An electron in a nanocrystal of tetrahedral symmetry with 22 facets

In nm, the crystal is cut out by x ≤ 3, x + y − z ≤ 5 and 2x + y + z ≤ 7, with their images under permutations of x, y and z and changes of two signs. Bound the lowest eigenvalue λ of the continuum −∇² with hard walls, and the confinement energy 38.1λ/m meV for an effective mass of m = 0.04 electron masses.

Bounds are rounded outwards (lower ones down, upper ones up). Gaps, percentages and energies in meV come from the printed bounds.

facet | copies | corners | area | distance from (0, 0, 0) | copies×area/distance
x = 3 | 6 | (3, 1/2, −3/2), (3, 3/2, −1/2), (3, −1/2, 3/2), (3, −3/2, 1/2) | 4 | 3 | 8
x + y − z = 5 | 4 | (12/5, 1/5, −12/5), (3/2, 1/2, −3), (1/2, 3/2, −3), (1/5, 12/5, −12/5), (1/2, 3, −3/2), (3/2, 3, −1/2), (12/5, 12/5, −1/5), (3, 3/2, −1/2), (3, 1/2, −3/2) | 53√3/10 | 5√3/3 | 318/25
2x + y + z = 7 | 12 | (3, 3/2, −1/2), (12/5, 12/5, −1/5), (7/4, 7/4, 7/4), (12/5, −1/5, 12/5), (3, −1/2, 3/2) | 89√6/40 | 7√6/6 | 801/35

The volume is 24 + 106/3 + 623/10 = 3649/30, and a ball of that volume has a lower level (Faber–Krahn), so λ ≥ 1.044. A trial state that is constant on scaled copies of the surface gives λ ≤ π²Σ(area/distance)/(3×volume) ≈ π²×43.606/(3×121.63), at most 1.180.

The section at height z or −z has the area S = 92/3 − 4z²/3 for 0 ≤ z ≤ 1/5, 91/3 + 10z/3 − 29z²/3 for 1/5 ≤ z ≤ 1/2, 97/3 − 14z/3 − 5z²/3 for 1/2 ≤ z ≤ 3/2, 115/3 − 38z/3 + z² for 3/2 ≤ z ≤ 7/4, 22 + 6z − 13z²/3 for 7/4 ≤ z ≤ 12/5 and 70 − 34z + 4z² for 12/5 ≤ z ≤ 3. By Faber–Krahn in the plane it costs at least V = (2.4048255…)²π/S, so the lowest level of −f″ + Vf is a lower bound. With each slab's least V, integrate −f″ + Vf = 0.973f downwards from f(3) = 0:

down to z | largest S | V ≥ | −f′/f
2.8 | 6.160 | 2.94 | 5.13
2.6 | 8.640 | 2.10 | 2.66
2.4 | 11.44 | 1.58 | 1.82
2.2 | 14.23 | 1.27 | 1.38
2 | 16.667 | 1.09 | 1.10
1.8 | 18.76 | 0.968 | 0.901
1.6 | 20.63 | 0.880 | 0.747
1.4 | 22.53 | 0.806 | 0.621
1.2 | 24.33 | 0.746 | 0.512
1 | 26.00 | 0.698 | 0.414
0.8 | 27.53 | 0.659 | 0.324
0.6 | 28.933 | 0.627 | 0.239
0.4 | 30.12 | 0.603 | 0.157
0.2 | 30.61 | 0.593 | 0.078
0 | 30.67 | 0.592 | 0.0015

With no node and f still growing at the middle, λ ≥ 0.973. Among states even under x ↔ y and x ↔ −y, Liu's Crouzeix–Raviart bound (14410 faces) puts the first two levels above 0.996 and 1.89. Given the second, Lehmann–Goerisch turns each Ritz upper bound into a lower one, here with polynomials on 108 tetrahedra:

degree | functions | lower | upper | gap/upper | time
2 | 122 | 1.043 | 1.096 | 4.8% | 20 ms
3 | 435 | 1.0710 | 1.0732 | 0.20% | 50 ms
4 | 1060 | 1.07205 | 1.07255 | 0.047% | 0.1 s
6 | 3678 | 1.072320 | 1.072386 | 0.0062% | 0.7 s

With 1.072320 ≤ λ ≤ 1.072386, the energy is 1021.38 to 1021.45 meV, of which Faber–Krahn proves 97% and the slices 91%. The lowest level that is odd under x ↔ y lies in [2.1860, 2.1882], by the same method, so it is 1060.7 to 1062.9 meV higher.